Three spinless fermions in a row of four wells, in one dimension

Three spinless fermions (ħ = m = 1) move in the continuum on the whole line, in the potential v(x) = −6/cosh²(x + 4.5) − 6/cosh²(x + 1.5) − 5/cosh²(x − 1.5) − 5/cosh²(x − 4.5). They have the Rydberg-dressed repulsion w(r) = 1/[1 + (r/2)⁶]. E is the lowest level, and E′ the second level.

Bounds, including those on v and orbital energies, are rounded outwards (lower ones down, upper ones up). Gaps come from the printed numbers.

Cutting the line at ±9 with Neumann conditions can only lower E, and v ≥ −0.003 outside. With one, two or three particles out there, their repulsion dropped and the rest bounded as below, the energy is at least −9.110 − 0.003 = −9.113, −4.670 − 2 × 0.003 = −4.676 or −3 × 0.003 = −0.009. So a lower bound for |x| < 9 holds on the whole line, up to −9.113.

Inside the cuts, orbitals 1 to 6 have energies of at least −4.670, −4.587, −3.832, −3.723, −2.512, −2.114. Dropping w gives E ≥ −4.670 − 4.587 − 3.832 = −13.089.

A preliminary trial state gives E ≤ −12.85. Bazley's inequality w ≥ P[P(w + c)⁻¹P]⁻¹P − c holds for any projection P and shift c > 0. If P keeps the orbital products with energy under the cutoff −12.85 + 3c, all others stay at or above −12.85, and a finite matrix gives the bound. Projected singly, the pairs in the orbitals (1,2,3), even or odd under exchange, would trade means for harmonic means:
pair | number | ⟨w⟩ | 1/⟨1/(w + 0.2)⟩ − 0.2
(1,2) odd | 1 | 0.265 − 0.107 ≈ 0.158 | 0.104
(1,3) odd | 1 | 0.134 − 0.001 ≈ 0.133 | 0.080
(2,3) odd | 1 | 0.013 − 0.0001 ≈ 0.013 | 0.007
First order is about −13.089 + 0.158 + 0.133 + 0.013 ≈ −12.785. The cutoff −12.25 keeps two states and gives −12.907. The best trial state's main configurations in the first eight orbitals have these uncertified weights.
orbitals | energy | in that matrix's lowest state | in the best trial state
(1,2,4) | −4.670 − 4.587 − 3.723 = −12.980 | 0.3010 | 0.5964
(1,2,3) | −4.670 − 4.587 − 3.832 = −13.089 | 0.6990 | 0.3989
(2,4,5) | −4.587 − 3.723 − 2.512 = −10.822 | left out | 0.0017
(1,4,6) | −4.670 − 3.723 − 2.114 = −10.507 | left out | 0.0006
(2,3,5) | −4.587 − 3.832 − 2.512 = −10.931 | left out | 0.0003
(1,3,6) | −4.670 − 3.832 − 2.114 = −10.616 | left out | 0.0003
(1,3,5) | −4.670 − 3.832 − 2.512 = −11.014 | left out | 0.0003
all others | – | under 0.0005 | 0.0015

Rayleigh–Ritz with walls at ±9 gives upper bounds, and gaps are relative to w's effect, 0.237.
c | cutoff | Neumann states | lower | upper | gap | time
0.2 | −12.25 | 2 | −12.907 | −12.839 | 29% | 20 ms
0.5 | −11.35 | 6 | −12.881 | −12.839 | 18% | 20 ms
1 | −9.85 | 24 | −12.8556 | −12.8501 | 2.3% | 30 ms
2 | −6.85 | 123 | −12.85211 | −12.85149 | 0.26% | 40 ms
3 | −3.85 | 371 | −12.85182 | −12.85161 | 0.089% | 80 ms
5 | 2.15 | 1343 | −12.851690 | −12.851675 | 0.0063% | 0.83 s
At the fixed cutoff −3.85, c = 0.15 gives −12.85296, c = 1.5 gives −12.85197, c = 3 gives −12.85182 and c = 3.3 gives only the omitted states' −3.85 − 3 × 3.3 = −13.75. Altogether −12.851690 ≤ E ≤ −12.851675.

The same method encloses the other states.
state | bound without w (inside the cuts) | main orbitals and weight | lower | upper | minus E
second level | −12.980 | (1,2,3), 59% | −12.766409 | −12.766385 | [0.085266, 0.085305]
third level | −12.225 | (2,3,4), 74% | −11.999789 | −11.999775 | [0.851886, 0.851915]

Other repulsions give:
w | E | E′ − E
0.1/[1 + (r/2)⁶] | [−13.05707, −13.05706] | [0.09595, 0.09598]
0.25/[1 + (r/2)⁶] | [−13.01382, −13.01378] | [0.07928, 0.07935]
0.5/[1 + (r/2)⁶] | [−12.94840, −12.94831] | [0.06177, 0.06194]
1.5/[1 + (r/2)⁶] | [−12.77909, −12.77875] | [0.14409, 0.14505]